Choosing N-representability conditions beyond P, Q and G: 9 electrons in 8 orbitals of the radical [N]=C1COO1

The radical C₂H₂NO₂ (SMILES [N]=C1COO1, with its heavy atoms numbered from the left). Its heavy atoms lie in the xy plane. Bond lengths in Å: N–C2 1.21; C3–H6 1.09. We keep 9 electrons in 8 localized ROHF/6-31G orbitals of the doublet, and freeze the other 28. Filled in the mean field: 1 = σ(C3–H6), 2 = sp(N), 3 = pz(O5), 4 = πz(N–C2). Half filled: 5 = p(N). Empty: 6 = πz*(N–C2), 7 = σ*(C3–H6), 8 = outer sp(N). Outer orbitals lie beyond the valence shells.

H = Σ h_pq E_pq + ½ Σ (pq|rs)(E_pq E_rs − δ_qr E_ps), where E_pq = a_p†a_q + b_p†b_q, and a and b annihilate up and down electrons. Our bounds are for this finite model, defined by these rounded integrals, with h_pq = h_qp, (pq|rs) = (qp|rs) = (rs|pq) and all others zero. Repulsion integrals under 8 were replaced by their mean field. All energies are in millihartree.
h11 = −2859, h22 = −3673, h33 = −2968, h44 = −3427, h55 = −3478, h66 = −3063, h77 = −1942, h88 = −2138, h13 = 5, h14 = 20, h15 = 52, h16 = −34, h17 = −138, h25 = −15, h28 = 537, h34 = −21, h36 = 88, h37 = −9, h46 = −250, h47 = −31, h58 = 2, h67 = −60, h78 = 4
(11|11) = 696, (11|22) = 171, (11|33) = 209, (11|44) = 216, (11|55) = 206, (11|66) = 236, (11|77) = 639, (11|88) = 161, (22|22) = 765, (22|33) = 199, (22|44) = 494, (22|55) = 595, (22|66) = 471, (22|77) = 168, (22|88) = 621, (33|33) = 765, (33|44) = 267, (33|55) = 246, (33|66) = 325, (33|77) = 208, (33|88) = 183, (44|44) = 521, (44|55) = 486, (44|66) = 511, (44|77) = 212, (44|88) = 414, (55|55) = 607, (55|66) = 464, (55|77) = 202, (55|88) = 490, (66|66) = 537, (66|77) = 231, (66|88) = 394, (77|77) = 639, (77|88) = 158, (88|88) = 552
(17|17) = 158, (24|24) = 50, (25|25) = 85, (26|26) = 53, (28|28) = 131, (36|36) = 38, (45|45) = 20, (46|46) = 155, (48|48) = 14, (56|56) = 14, (58|58) = 23, (68|68) = 14
(11|13) = 8, (11|14) = 11, (11|16) = −36, (11|25) = 9, (11|28) = −8, (11|34) = 8, (11|46) = −38, (11|47) = −14, (11|67) = −13, (22|15) = −11, (22|16) = 15, (22|17) = 11, (22|28) = −185, (22|34) = −31, (22|36) = −51, (22|46) = 172, (22|47) = 16, (22|67) = 10, (33|17) = 26, (33|28) = −13, (33|36) = 110, (33|37) = 9, (33|46) = −61, (44|15) = −9, (44|16) = 18, (44|17) = 21, (44|28) = −92, (44|36) = −48, (44|46) = 43, (44|47) = 14, (55|15) = −12, (55|16) = 13, (55|17) = 21, (55|28) = −134, (55|34) = −21, (55|36) = −40, (55|46) = 118, (55|47) = 14, (66|15) = −8, (66|16) = 19, (66|17) = 29, (66|28) = −93, (66|36) = −40, (66|47) = 12, (77|14) = 10, (77|16) = −32, (77|17) = −16, (77|25) = 8, (77|34) = 8, (77|46) = −37, (77|47) = −15, (77|67) = −12, (88|15) = −9, (88|16) = 12, (88|17) = 9, (88|28) = −121, (88|34) = −24, (88|36) = −40, (88|46) = 132, (88|47) = 12, (88|67) = 8
(14|46) = 9, (17|46) = −10, (17|67) = −13, (23|24) = −9, (23|26) = −10, (24|26) = 49, (24|68) = −14, (25|58) = −16, (26|48) = −10, (26|68) = −14, (28|34) = 11, (28|36) = 14, (28|46) = −65, (34|46) = −30, (36|46) = −9, (45|56) = 15, (48|68) = 13

How cheaply can we bound the energy E of the lowest doublet to within 0.2? The variational 2-RDM (two-electron reduced density matrix) lower bound, or bootstrap, is a semidefinite program. Its unknowns are the one- and two-body moments (expectation values), and it minimizes ⟨H⟩ under conditions that the true state meets. The moments that it finds, the minimizer, need not be those of any state. They can be taken real, and averaged over spin rotations. For an open shell, averaging over rotations makes the program smaller but the bound weaker. We start with the sum rules ⟨N⟩ = 9, ⟨E_pq N⟩ = 9⟨E_pq⟩ and ⟨S²⟩ = ¾, and with ⟨O†O⟩ ≥ 0 for every O that removes two electrons (the P condition), adds two (Q) or moves one (G). At each step we try further conditions, going on to larger ones, up to a limit, if none gains much. We shortlist them by their results, and from that list keep the cheapest that meets the target, or else the cheapest that gains at least three quarters as much as the best.

For orbital 1, say, α1 = a1†a1, β1 = b1†b1, α1′ = 1 − α1, n1 = E11, m1 = 2 − n1, q1 = n1 − 1, S1 is its spin, and z1, s1 and d1 project on zero, single and double occupation. A configuration lists the number of electrons in each orbital. The upper bound comes from a trial state, here the lowest doublet eigenvector, at −17560.536. Its main configurations, with their weights rounded down, are 22221000 94.7%, 22201200 2.9%, 02221020 0.77%, 22211100 0.57%, 21211101 0.27%, 20221002 0.26%. Numbers are computed in floating point unless they are called proved. Proved bounds are rounded outwards. Unproved energies and gains can be off by 1 in their last digit, as we round them so that they add up. Working uses the printed numbers, an expectation value given without working uses the unrounded moments, and a 0 may be a small number rounded.

Step 1. P, Q and G give −17566.176, which leaves a gap of 5.640. We show a few of the moments, rounded, in units of 10⁻⁴. We mostly pick ones that differ a lot from the trial state's, or that a test below depends on.
moment | meaning | trial state | minimizer
z4 | πz(N–C2) empty | 300 | 367
m4n6 | holes in πz(N–C2) times electrons in πz*(N–C2) | 1306 | 1481
S1·S5 | spin correlation of σ(C3–H6) and p(N) | 0 | −45
S4·S5 | spin correlation of πz(N–C2) and p(N) | −10 | 55
E64 | an electron from πz(N–C2) to πz*(N–C2) | −282 | −298
E54E65 | electrons from πz(N–C2) to p(N) and from p(N) to πz*(N–C2) | −880 | −1464
E82E64 | electrons from sp(N) to outer sp(N) and from πz(N–C2) to πz*(N–C2) | 995 | 1191
Against the trial state, the minimizer changes the terms of H that move no electrons by +6.88. Among the others, it saves most on moving two electrons from sp(N) and πz(N–C2) to πz*(N–C2) and outer sp(N) (−2.29), then an electron from πz(N–C2) to πz*(N–C2) (−2.21), then a pair from πz(N–C2) to πz*(N–C2) (−2.12).

Erdahl's T1 condition is ⟨O†O + OO†⟩ ≥ 0 for any sum O of products of three annihilators. The three-body terms cancel. T2 is like T1, but for products of a creator followed by two annihilators. The negative eigenvalues of the whole T1 matrix, over spin orbitals, add up to −1511 in those units, with most weight on products of the orbitals 456 (21%), 246 (8%), 157 (8%) and 167 (6%). Those of T2 add up to −6803, led by 4†45 (6%), 6†56 (5%), 4†46 (5%) and 5†46 (5%).

To find the numbered tests, we scan thousands of simple inequalities at the minimizer, and pick a few that it breaks, favouring short ones with a large estimated gain. For contrast, we sometimes add one that it meets.

(1) The spin of p(N) can couple to πz(N–C2) only while that holds one electron, and S4·S5 is −¾ in a singlet and ¼ in a triplet. So S4·S5 ≤ ¼ s4.
⟨¼ s4 − S4·S5⟩ = ¼(35) − 55 ≈ −46, which is impossible. The trial state gives 35. Mixing in 46/81 ≈ 57% of the trial state would repair it, so alone it can close at most that much of the gap.

(2) This tests the amplitude for moving an electron from πz(N–C2) to πz*(N–C2) with the T1 operators u = a4b5a6, v = a4b4a5 and w = a5a6b6, writing (u,v) for ⟨u†v + vu†⟩.
(u,u) = ⟨α4β5α6 + α4′β5′α6′⟩ = ⟨¼ m4 + ¼ n6 − ¼ m4q5 − ¼ m4n6 + ¼ q5n6 − ⅓ S4·S5 + ⅓ S4·S6 − ⅓ S5·S6⟩ = ¼(768) + ¼(790) − ¼(83) − ¼(1481) + ¼(89) − ⅓(55) + ⅓(−3) − ⅓(3) ≈ 0.4
(v,v) = ⟨α4β4α5 + α4′β4′α5′⟩ = ⟨½ − ½ m4 + ½ q5 + z4 − ½ m4q5⟩ = 5000 − ½(768) + ½(38) + 367 − ½(83) = 4960.5
(w,w) = ⟨α5α6β6 + α5′α6′β6′⟩ = ⟨½ − ½ q5 − ½ n6 + d6 + ½ q5n6⟩ = 5000 − ½(38) − ½(790) + 365 + ½(89) = 4995.5
(u,v) = ⟨a6†b5†b4a5⟩ = ⟨⅙ E64 + ⅙ E64q5 + ⅓ E54E65⟩ = ⅙(−298) + ⅙(2) + ⅓(−1464) ≈ −537
(u,w) = ⟨−a5†b6†b5a4⟩ = ⟨−⅙ E64 − ⅙ E64q5 − ⅓ E54E65⟩ = −⅙(−298) − ⅙(2) − ⅓(−1464) ≈ 537
(v,w) = ⟨a6†b6†b4a4⟩ = ⟨½ E64²⟩ = ½(−3519) = −1759.5
For O = 12u + v − w, (O,O) = 144(0.4) + 4960.5 + 4995.5 + 24(−537) − 24(537) − 2(−1759.5) ≈ −12243, which is impossible. The trial state gives 3838.

T2′ extends T2 by letting each of its two squares add its own single annihilators, on any of the same orbitals, to O. Braces limit O to some orbitals. Three sets in braces give the orbitals for each of O's three factors. Doublet or quartet limits O to that spin. We can ask that a few orbitals have a positive reduced density matrix, with only the electron numbers and spins that the other orbitals can complete. Its higher moments are new unknowns, shared with any other condition on those orbitals.
A condition's cost is its number of Lagrange multipliers: one for an equation or inequality, and r(r + 1)/2 for each spin block with r rows, which makes 6304 for P, Q and G. Its least eigenvalue is that of its matrix at the current minimizer, in the moments' units, with a row for each distinct product of operators. Its gain is the rise in the bound when we add it and solve again. A density matrix has a row for each allowed state. Higher moments are chosen to make the least eigenvalue as large as possible, even where kept conditions share them.
To search for good orbitals for a type of condition, we estimate the gains of many choices, solve with up to three of the most promising, and list the best. Other candidates may just take the orbitals of a numbered test. In all we solve with 13 conditions, and list 9.
condition | cost | least eigenvalue | gain
(1) alone | 1 | – | 0.115
T1 on {5}{4,6}{4,6} | 11 | −145 | 1.094
density matrix of {4,5} | 15 | −23 | 0.119
T1 on {4,5,6} | 37 | −145 | 1.099
T2 on {4,5,6} | 423 | −199 | 1.831
T1 on {2,4,5}{5,6,8}{2,4,6,8} | 721 | −146 | 2.581
T2′ on {3,4,5,6}†{4,6}{4,5,6} | 898 | −203 | 1.876
T2 on {2,4,5,6}†{5,6}{2,4,5} | 1200 | −199 | 1.946
quartet T2 on {4,5,6,7,8}†{2,5,6,8}{4,5,6,8} | 1275 | −54 | 1.560
We keep T1 on {2,4,5}{5,6,8}{2,4,6,8}, and the gap falls to 3.059.

Step 2.
moment | meaning | trial state | minimizer
d7 | σ*(C3–H6) doubly occupied | 81 | 85
m1m2 | holes in σ(C3–H6) times holes in sp(N) | 2 | 145
S1·S5 | spin correlation of σ(C3–H6) and p(N) | 0 | 36
S5·S7 | spin correlation of p(N) and σ*(C3–H6) | −1 | 38
E62² | a pair from sp(N) to πz*(N–C2) | −640 | −913

The negative eigenvalues of T1 add up to −1173, led by 157 (11%), 246 (8%), 167 (8%) and 456 (6%). Those of T2 add up to −5758, led by 6†46 (3%), 4†46 (2%), 6†56 (2%) and 4†45 (2%).

(3) W = S1·S7 − 3 S5·S7 vanishes unless σ*(C3–H6) has an unpaired electron. If only orbital 1 has one too, W ≥ −¾, and if only 5 has, W ≥ −¾. If both have, W is −½ in the quartet and ½ ± ½√13 in the doublets. So, rounding down, W ≥ −(11/8) s7.
⟨(11/8) s7 + S1·S7 − 3 S5·S7⟩ = (11/8)(9) + (−1) − 3(38) ≈ −103, which is impossible. The trial state gives 5.7.

(4) An odd number of electrons in p(N) leaves a net spin. With Y = q5 and T = 2 S1 − S5 + 2 S7, Y + 2Tz is odd, so its square is at least 1, and averaging over rotations gives 3Y² + 4T² ≥ 3.
⟨Y²⟩ = ⟨1 − s5⟩ = 10000 − 9953 = 47
⟨T²⟩ = ⟨3 s1 + ¾ s5 + 3 s7 − 4 S1·S5 + 8 S1·S7 − 4 S5·S7⟩ = 3(4) + ¾(9953) + 3(9) − 4(36) + 8(−1) − 4(38) ≈ 7200
⟨3Y² + 4T² − 3⟩ = 3(47) + 4(7200) − 30000 = −1059, which is impossible. The trial state gives 48.

We solve with 14 conditions, and list 9.
condition | cost | least eigenvalue | gain
(3) alone | 1 | – | 0.131
density matrix of {1,5,7} | 105 | −4.5 | 0.409
(3) for every choice of orbitals | 336 | – | 0.369
T2 on {4,5,6} | 423 | −28 | 0.506
T1 on {4,7}{1,3,5}{1,6,7} | 587 | −50 | 0.601
quartet T2 on {4,6,7}†{1,5,6,7,8}{4,5,6,7,8} | 1035 | −26 | 0.526
T2′ on {1,4,5,6,7}†{1,7}{5,7} | 1155 | −49 | 0.501
T2 on {1,4,6,7}†{1,7}{1,5,6} | 1200 | −49 | 0.578
T2 on {2,4,5,6}†{5,6}{2,4,5} | 1200 | −28 | 0.533
We keep T2 on {4,5,6}, and the gap falls to 2.553.

Step 3.
moment | meaning | trial state | minimizer
m1m2 | holes in σ(C3–H6) times holes in sp(N) | 2 | 127
m2n7 | holes in sp(N) times electrons in σ*(C3–H6) | 2 | 127
S1·S2 | spin correlation of σ(C3–H6) and sp(N) | 0 | 1
S1·S5 | spin correlation of σ(C3–H6) and p(N) | 0 | 25
E62² | a pair from sp(N) to πz*(N–C2) | −640 | −855

The negative eigenvalues of T1 add up to −1038, led by 157 (10%), 167 (8%), 246 (6%) and 268 (6%). Those of T2 add up to −4810, led by 4†17 (2%), 5†17 (2%), 6†28 (2%) and 6†46 (2%).

(5) While σ(C3–H6) holds one electron, the other orbitals have spin 0 or 1, to make ½ in all. Then S1·S = ½(S² + S1² − (S − S1)²) is ¾ or −¼. So S1·S ≤ ¾ s1.
⟨S1·S⟩ = ⟨¾ s1 + S1·S2 + S1·S3 + S1·S4 + S1·S5 + S1·S6 + S1·S7 + S1·S8⟩ = ¾(4) + 1 + 0 + 0 + 25 + (−1) + (−1) + 0 = 27
⟨¾ s1 − S1·S⟩ = ¾(4) − 27 = −24, which is impossible. The trial state gives 1.2.

(6) W = S1·S7 − 2 S1·S5 vanishes unless σ(C3–H6) has an unpaired electron. If only orbital 7 has one too, W ≥ −¾, and if only 5 has, W ≥ −½. If both have, W is −¼ in the quartet and ¼ ± ½√7 in the doublets. So, rounding down, W ≥ −(9/8) s1.
⟨(9/8) s1 + S1·S7 − 2 S1·S5⟩ = (9/8)(4) + (−1) − 2(25) = −46.5, which is impossible. The trial state gives 1.1.

We solve with 22 conditions, and list 12. From a long list like this one we also drop some at random, but never the best of all.
condition | cost | least eigenvalue | gain
(6) alone | 1 | – | 0.018
(5) alone | 1 | – | 0.019
(5) for every choice of orbitals | 8 | – | 0.207
density matrix of {1,5,7} | 105 | −3.0 | 0.176
T2′ on {5,8}†{1,7}{6,7} | 321 | −33 | 0.163
T1 on {4,7}{1,3,5}{1,6,7} | 587 | −35 | 0.323
T2 on {1,4,5,6,7}†{1,7}{1,5,7} | 940 | −37 | 0.278
density matrix of {2,5,6,8} | 944 | −0.23 | 1.056
quartet T2 on {2,4,6}†{1,4,6,7,8}{2,4,6,7,8} | 1035 | −15 | 0.334
T1 on {1,7}{1,3,4,7}{1,2,5,6,7} | 1234 | −37 | 0.414
T1 on {1,3,4,5,6,7} | 2695 | −37 | 0.506
quartet T2 on {1,2,4,6,7}†{1,4,6,7,8}{2,4,6,7,8} | 2850 | −21 | 0.447
We keep the density matrix of {2,5,6,8}, and the gap falls to 1.497.

Step 4.
moment | meaning | trial state | minimizer
m1m2 | holes in σ(C3–H6) times holes in sp(N) | 2 | 154
m2n7 | holes in sp(N) times electrons in σ*(C3–H6) | 2 | 161
E64² | a pair from πz(N–C2) to πz*(N–C2) | −3382 | −3438
E76m2 | an electron from πz*(N–C2) to σ*(C3–H6), times holes in sp(N) | 3 | 51
E82E64 | electrons from sp(N) to outer sp(N) and from πz(N–C2) to πz*(N–C2) | 995 | 1053
Against the trial state, the minimizer changes the terms of H that move no electrons by +3.35. Among the others, it saves most on moving a pair from πz(N–C2) to πz*(N–C2) (−0.86), then two electrons from sp(N) and πz(N–C2) to πz*(N–C2) and outer sp(N) (−0.82), then an electron from πz(N–C2) to πz*(N–C2) (−0.58).

The negative eigenvalues of T1 add up to −1092, led by 157 (9%), 147 (8%), 127 (6%) and 268 (6%). Those of T2 add up to −4933, led by 1†27 (3%), 7†18 (3%), 6†17 (3%) and 5†17 (2%).

(7) This tests the amplitude for moving an electron from πz*(N–C2) to σ*(C3–H6) with the T1 operators u = a2a6a8 and v = a2a7a8.
(u,u) = ⟨α2α6α8 + α2′α6′α8′⟩ = ⟨½ m2 − ¼ m2n6 − ¼ m2n8 + ¼ n6n8 + ⅓ S2·S6 + ⅓ S2·S8 + ⅓ S6·S8⟩ = ½(130) − ¼(105) − ¼(160) + ¼(57) + ⅓(4) + ⅓(−21) + ⅓(−7) = 5
(v,v) = ⟨α2α7α8 + α2′α7′α8′⟩ = ⟨½ m2 − ¼ m2n7 − ¼ m2n8 + ¼ n7n8 + ⅓ S2·S7 + ⅓ S2·S8 + ⅓ S7·S8⟩ = ½(130) − ¼(161) − ¼(160) + ¼(137) + ⅓(2) + ⅓(−21) + ⅓(−2) = 12
(u,v) = ⟨−a7†a6α2′ + a7†a6α8⟩ = ⟨−⅙ E76m2 + ⅙ E76n8 − ⅙ E72E26 − ⅙ E86E78⟩ = −⅙(51) + ⅙(−21) − ⅙(29) − ⅙(18) ≈ −19.8
For O = 3u + 2v, (O,O) = 9(5) + 4(12) + 12(−19.8) ≈ −145, which is impossible. The trial state gives 70.

(8) Let T = S1 + S3 + S5, the spin of σ(C3–H6), pz(O5) and p(N), and X = s5 − s1 − s3. If just 5 is singly occupied, X = 1 and a spin is left over, so T² ≥ ¾. Otherwise X ≤ 0. So T² ≥ ¾X.
⟨T² − ¾X⟩ = ⟨(3/2) s1 + (3/2) s3 + 2 S1·S3 + 2 S1·S5 + 2 S3·S5⟩ = (3/2)(3) + (3/2)(20) + 2(0) + 2(−8) + 2(−2) = 14.5, so it holds. The trial state gives 22.5.

The Brillouin conditions are ⟨[H, E_pq]⟩ = 0, which holds in any eigenstate.
We solve with 16 conditions, and list 11.
condition | cost | least eigenvalue | gain
(8) alone | 1 | – | 0.000
(7) with any coefficients | 3 | −12 | 0.029
Brillouin conditions | 28 | – | 0.010
T1 on {2,6,7,8} | 220 | −12 | 0.032
quartet T2 on {3,4,6,7}†{1,6,7,8}{4,6,7,8} | 820 | −21 | 0.146
T2 on {1,4,6,7} | 2380 | −20 | 0.250
T1 on {1,3,4,5,6,7} | 2695 | −33 | 0.286
T2′ on {1,4,6,7} | 2928 | −27 | 0.275
T2 on {1,2,5,6,7}†{1,2,7}{1,6,7} | 2950 | −67 | 0.200
T1 on {1,2,3,4,6,7,8} | 6958 | −28 | 0.555
quartet T2 on {1,3,4,5,6,7}†{1,4,5,6,7,8}{2,4,5,6,7,8} | 8001 | −31 | 0.314
We keep T1 on {1,2,3,4,6,7,8}, and the gap falls to 0.942.

Step 5.
moment | meaning | trial state | minimizer
m1n6 | holes in σ(C3–H6) times electrons in πz*(N–C2) | 14 | 121
n6n7 | electrons in πz*(N–C2) times electrons in σ*(C3–H6) | 15 | 122
S5·S7 | spin correlation of p(N) and σ*(C3–H6) | −1 | 18
E52E76 | electrons from sp(N) to p(N) and from πz*(N–C2) to σ*(C3–H6) | −1 | −118
E82E64 | electrons from sp(N) to outer sp(N) and from πz(N–C2) to πz*(N–C2) | 995 | 1044

The negative eigenvalues of T1 add up to −555, led by 147 (14%), 157 (14%), 127 (10%) and 456 (9%). Those of T2 add up to −2485, led by 5†17 (5%), 6†17 (5%), 1†16 (4%) and 7†57 (4%).

(9) This tests the amplitude for moving two electrons from sp(N) and πz*(N–C2) to p(N) and σ*(C3–H6) with the T1 operators u = a1b5a7 and v = a1b2a6.
(u,u) = ⟨α1β5α7 + α1′β5′α7′⟩ = ⟨¼ m1 + ¼ n7 − ¼ m1q5 − ¼ m1n7 + ¼ q5n7 − ⅓ S1·S5 + ⅓ S1·S7 − ⅓ S5·S7⟩ = ¼(167) + ¼(171) − ¼(13) − ¼(330) + ¼(14) − ⅓(−3) + ⅓(−1) − ⅓(18) ≈ −3.1, which is already impossible
(v,v) = ⟨α1β2α6 + α1′β2′α6′⟩ = ⟨½ n6 + ¼ m1m2 − ¼ m1n6 − ¼ m2n6 − ⅓ S1·S2 + ⅓ S1·S6 − ⅓ S2·S6⟩ = ½(753) + ¼(86) − ¼(121) − ¼(91) − ⅓(0) + ⅓(−1) − ⅓(6) ≈ 343
(u,v) = ⟨a7†b5†b2a6⟩ = ⟨⅓ E52E76 + ⅙ E72E56⟩ = ⅓(−118) + ⅙(83) = −25.5
For O = 20u + v, (O,O) = 400(−3.1) + 343 + 40(−25.5) = −1917, which is impossible. The trial state gives 736.

We solve with 11 conditions, and list 10.
condition | cost | least eigenvalue | gain
Brillouin conditions | 28 | – | 0.029
T1 on {1}{2,5}{6,7} | 46 | −18 | 0.045
T2 on {1,2,5,6,7}†{1,7}{1,2,4,5,6,7} | 6085 | −48 | 0.180
T1 on {2,4,5}{1,2,5,6,8}{3,4,5,6,7,8} | 7051 | −33 | 0.171
quartet T2 on {1,2,3,4,6,7}†{1,4,5,6,7,8}{2,4,5,6,7,8} | 8001 | −24 | 0.102
quartet T2 on {1,3,4,5,6,7}†{1,4,5,6,7,8}{2,4,5,6,7,8} | 8001 | −24 | 0.097
quartet T2 on {1,2,4,6,7}†{1,3,4,5,6,7,8}{2,3,4,5,6,7,8} | 9870 | −24 | 0.110
all of T1 | 15792 | −36 | 0.214
T2′ on {2,3,4,5,6,8} | 30201 | −16 | 0.439
T2 on {1,2,3,4,5,6,7,8}†{1,4,7}{1,2,3,5,6,7} | 40156 | −51 | 0.229
The last addition has raised the gain of the Brillouin conditions from 0.010 to 0.029. We keep T2′ on {2,3,4,5,6,8}, and the gap falls to 0.503.

Step 6.
moment | meaning | trial state | minimizer
m1n6 | holes in σ(C3–H6) times electrons in πz*(N–C2) | 14 | 121
m4n7 | holes in πz(N–C2) times electrons in σ*(C3–H6) | 17 | 105
S1·S5 | spin correlation of σ(C3–H6) and p(N) | 0 | −28
E51m4 | an electron from σ(C3–H6) to p(N), times holes in πz(N–C2) | −1 | −210
E82E64 | electrons from sp(N) to outer sp(N) and from πz(N–C2) to πz*(N–C2) | 995 | 1016

The negative eigenvalues of T1 add up to −589, led by 157 (19%), 147 (18%), 556 (10%) and 127 (9%). Those of T2 add up to −2349, led by 6†17 (6%), 1†16 (5%), 5†17 (5%) and 1†15 (5%).

(10) This tests the amplitude for moving an electron from σ(C3–H6) to p(N) with the T1 operators u = a1a4a7 and v = a4a5a7.
(u,u) = ⟨α1α4α7 + α1′α4′α7′⟩ = ⟨½ n7 + ¼ m1m4 − ¼ m1n7 − ¼ m4n7 + ⅓ S1·S4 + ⅓ S1·S7 + ⅓ S4·S7⟩ = ½(170) + ¼(99) − ¼(330) − ¼(105) + ⅓(0) + ⅓(−1) + ⅓(0) ≈ 0.7
(v,v) = ⟨α4α5α7 + α4′α5′α7′⟩ = ⟨¼ m4 + ¼ n7 − ¼ m4q5 − ¼ m4n7 + ¼ q5n7 + ⅓ S4·S5 + ⅓ S4·S7 + ⅓ S5·S7⟩ = ¼(708) + ¼(170) − ¼(4) − ¼(105) + ¼(5) + ⅓(−11) + ⅓(0) + ⅓(27) ≈ 199
(u,v) = ⟨a5†a1α4′ − a5†a1α7⟩ = ⟨⅙ E51m4 − ⅙ E51n7 + ⅙ E54E41 + ⅙ E71E57⟩ = ⅙(−210) − ⅙(−2) + ⅙(−136) + ⅙(0) ≈ −57
For O = 5u + v, (O,O) = 25(0.7) + 199 + 10(−57) = −353.5, which is impossible. The trial state gives 214. So alone it can close at most 353.5/567.5 ≈ 62% of the gap.

condition | cost | least eigenvalue | gain
(10) alone | 1 | – | 0.007
Brillouin conditions | 28 | – | 0.009
quartet T2 on {1,6,7}†{1,3,4,5,6,7,8}{2,3,4,5,6,7,8} | 3570 | −23 | 0.043
all of T1 | 15792 | −41 | 0.102
T2 on {1,2,5,6,7}†{1,4,5,6,7}{1,2,4,5,6,7} | 18250 | −51 | 0.115
T2 on {1,2,3,4,5,6,7,8}†{1,4,7}{1,2,3,5,6,7} | 40156 | −52 | 0.159
We keep T2 on {1,2,3,4,5,6,7,8}†{1,4,7}{1,2,3,5,6,7}, and the gap falls to 0.344.

In one more step we solve with 4 conditions, but the one that we would keep narrows the gap by only 3%. We stop without it.

These six additions cost 79403, and fall short of the target. Leaving out each addition in turn would lose 0.000, 0.000, 0.007, 0.022, 0.369 and 0.159. For comparison, P, Q and G would leave 1.252 with all of T1 at a cost of 15792, or 0.103 with all of T2′ at a cost of 164856.

For the member of the multiplet with Sz = S, which S₊ annihilates, instead of the average over rotations, P, Q and G alone would cost 18200 and leave an energy gap of 2.109.

For the conditions that we kept, the Lagrange multipliers write H as a constant plus terms with nonnegative expectation values (a sum-of-squares certificate, too long to print). Rounding them and the trial state, checking in exact arithmetic and rounding the result outwards proves −17560.880 ≤ E ≤ −17560.535.
Evaluating the certificate in the trial state shows where the remaining gap is, rounded so as to add up: 0.002 in P, 0.010 in Q, 0.077 in G, 0.018 in the density matrix of {2,5,6,8}, 0.040 in T1 on {1,2,3,4,6,7,8}, 0.134 in T2′ on {2,3,4,5,6,8} and 0.063 in T2 on {1,2,3,4,5,6,7,8}†{1,4,7}{1,2,3,5,6,7}. The other conditions have under 0.001 each.